Local energies for Rydberg atoms with blockade on a graph of five sites and five bonds

The bonds ⟨ij⟩ are 1–2, 2–3, 2–4, 2–5, 4–5. Each atom is 0 or 1 (excited, at energy δ), and bonded atoms are never both excited. Each allowed flip has amplitude −g. Enclose the lowest eigenvalue E₀ for
  (a) g = 1; δ = 1 on sites 4, 5 and 4 elsewhere
  (b) g = 1; δ = 1
  (c) g = 2; δ = −3

Bounds are rounded outwards (lower ones down, upper ones up). Percentages come from the rounded numbers as printed.

(a) No off-diagonal element is positive, so by Perron–Frobenius some ground state is nonnegative and has every symmetry. Up to the site permutations (1 3) and (4 5), the amplitudes (with their weights) are ψ₁ on 00000 (1), ψ₂ on 10000 (2), ψ₃ on 01000 (1), ψ₄ on 00010 (2), ψ₅ on 10100 (1), ψ₆ on 10010 (4), ψ₇ on 10110 (2). The weight w counts the configurations that share an amplitude. H is symmetric for the squared norm Σ wψ², and ⟨H⟩ = Σ wψ(Hψ)/Σ wψ². On the amplitudes, H acts as
  (Hψ)₁ = −2ψ₂ − ψ₃ − 2ψ₄
  (Hψ)₂ = −ψ₁ + 4ψ₂ − ψ₅ − 2ψ₆
  (Hψ)₃ = −ψ₁ + 4ψ₃
  (Hψ)₄ = −ψ₁ + ψ₄ − 2ψ₆
  (Hψ)₅ = −2ψ₂ + 8ψ₅ − 2ψ₇
  (Hψ)₆ = −ψ₂ − ψ₄ + 5ψ₆ − ψ₇
  (Hψ)₇ = −ψ₅ − 2ψ₆ + 9ψ₇
The row sums are −5, 0, 3, −2, 4, 2, 6, so E₀ ≥ −5 (Gershgorin).

For any positive ψ, the lowest level is a weighted average of the entry-by-entry ratios Hψ/ψ, as the overlap of ψ with that nonnegative ground state shows. So the least ratio is a lower bound (Barta), while ⟨H⟩ is an upper bound. ψ = (6, 2, 1, 3, 1, 1, 1) gives Hψ = (−11, −1, −2, −5, 2, −1, 6), with ratios of about −1.83, −0.5, −2, −1.67, 2, −1, 6. The least gives E₀ ≥ −2, and ⟨H⟩ = (−66 − 4 − 2 − 30 + 2 − 4 + 12)/(36 + 8 + 1 + 18 + 1 + 4 + 2) = −46/35 ≤ −1.3142.

ψ = (16, 4, 3, 8, 2, 2, 1) gives Hψ = (−27, −6, −4, −12, 6, −3, 3), with ratios of about −1.69, −1.5, −1.33, −1.5, 3, −1.5, 3. The least gives E₀ ≥ −27/16 = −1.6875, and ⟨H⟩ = (−432 − 48 − 12 − 192 + 12 − 24 + 6)/(256 + 32 + 9 + 128 + 4 + 16 + 2) = −230/149 ≤ −1.5436.

ψ = (89, 21, 16, 42, 5, 10, 3) gives Hψ = (−142, −30, −25, −67, −8, −16, 2), with ratios of about −1.60, −1.43, −1.56, −1.60, −1.6, −1.6, 0.67. The least gives E₀ ≥ −8/5 = −1.6, and ⟨H⟩ = (−12638 − 1260 − 400 − 5628 − 40 − 640 + 12)/(7921 + 882 + 256 + 3528 + 25 + 400 + 18) ≤ −1.5805.

Hence −1.6 ≤ E₀ ≤ −1.5805, a gap of 1.2% of the trial energy's depth below the best unsymmetrized configuration (at 0). Numerically (uncertified) E₀ ≈ −1.5816, so the lower bound has 94% of the slack.

(b) Now
  (Hψ)₁ = −2ψ₂ − ψ₃ − 2ψ₄
  (Hψ)₂ = −ψ₁ + ψ₂ − ψ₅ − 2ψ₆
  (Hψ)₃ = −ψ₁ + ψ₃
  (Hψ)₄ = −ψ₁ + ψ₄ − 2ψ₆
  (Hψ)₅ = −2ψ₂ + 2ψ₅ − 2ψ₇
  (Hψ)₆ = −ψ₂ − ψ₄ + 2ψ₆ − ψ₇
  (Hψ)₇ = −ψ₅ − 2ψ₆ + 3ψ₇
The row sums are −5, −3, 0, −2, −2, −1, 0, so E₀ ≥ −5.

ψ = (6, 4, 2, 3, 3, 2, 2) gives Hψ = (−16, −9, −4, −7, −6, −5, −1), with ratios of about −2.67, −2.25, −2, −2.33, −2, −2.5, −0.5. The least gives E₀ ≥ −8/3 ≥ −2.6667, and ⟨H⟩ = (−96 − 72 − 8 − 42 − 18 − 40 − 4)/(36 + 32 + 4 + 18 + 9 + 16 + 8) = −280/123 ≤ −2.2764.

ψ = (17, 10, 5, 8, 6, 5, 3) gives Hψ = (−41, −23, −12, −19, −14, −11, −7), with ratios of about −2.41, −2.3, −2.4, −2.375, −2.33, −2.2, −2.33. The least gives E₀ ≥ −41/17 ≥ −2.4118, and ⟨H⟩ = (−697 − 460 − 60 − 304 − 84 − 220 − 42)/(289 + 200 + 25 + 128 + 36 + 100 + 18) = −1867/796 ≤ −2.3454.

ψ = (84, 47, 25, 39, 28, 23, 14) gives Hψ = (−197, −111, −59, −91, −66, −54, −32), with ratios of about −2.35, −2.36, −2.36, −2.33, −2.36, −2.35, −2.29. The least gives E₀ ≥ −111/47 ≥ −2.3618, and ⟨H⟩ = (−16548 − 10434 − 1475 − 7098 − 1848 − 4968 − 896)/(7056 + 4418 + 625 + 3042 + 784 + 2116 + 392) ≤ −2.3472.

Hence −2.3618 ≤ E₀ ≤ −2.3472, a gap of 0.62% of the trial energy's depth below the best unsymmetrized configuration (at 0). Numerically E₀ ≈ −2.3473, so the lower bound has over 99% of the slack.

(c) Now
  (Hψ)₁ = −4ψ₂ − 2ψ₃ − 4ψ₄
  (Hψ)₂ = −2ψ₁ − 3ψ₂ − 2ψ₅ − 4ψ₆
  (Hψ)₃ = −2ψ₁ − 3ψ₃
  (Hψ)₄ = −2ψ₁ − 3ψ₄ − 4ψ₆
  (Hψ)₅ = −4ψ₂ − 6ψ₅ − 4ψ₇
  (Hψ)₆ = −2ψ₂ − 2ψ₄ − 6ψ₆ − 2ψ₇
  (Hψ)₇ = −2ψ₅ − 4ψ₆ − 9ψ₇
The row sums are −10, −11, −5, −9, −14, −12, −15, so E₀ ≥ −15.

ψ = (2, 3, 1, 2, 5, 3, 6) gives Hψ = (−22, −35, −7, −22, −66, −40, −76), with ratios of about −11, −11.67, −7, −11, −13.2, −13.33, −12.67. The least gives E₀ ≥ −40/3 ≥ −13.3334, and ⟨H⟩ = (−44 − 210 − 7 − 88 − 330 − 480 − 912)/(4 + 18 + 1 + 8 + 25 + 36 + 72) = −2071/164 ≤ −12.6280.

ψ = (4, 7, 1, 5, 13, 8, 15) gives Hψ = (−50, −87, −11, −55, −166, −102, −193), with ratios of about −12.5, −12.43, −11, −11, −12.77, −12.75, −12.87. The least gives E₀ ≥ −193/15 ≥ −12.8667, and ⟨H⟩ = (−200 − 1218 − 11 − 550 − 2158 − 3264 − 5790)/(16 + 98 + 1 + 50 + 169 + 256 + 450) ≤ −12.6836.

ψ = (19, 35, 4, 21, 69, 41, 81) gives Hψ = (−232, −445, −50, −265, −878, −520, −1031), with ratios of about −12.21, −12.71, −12.5, −12.62, −12.72, −12.68, −12.73. The least gives E₀ ≥ −1031/81 ≥ −12.7284, and ⟨H⟩ = (−4408 − 31150 − 200 − 11130 − 60582 − 85280 − 167022)/(361 + 2450 + 16 + 882 + 4761 + 6724 + 13122) ≤ −12.7056.

Hence −12.7284 ≤ E₀ ≤ −12.7056, a gap of 0.62% of the trial energy's depth below the best unsymmetrized configuration (at −9). Numerically E₀ ≈ −12.7061, so the lower bound has 98% of the slack.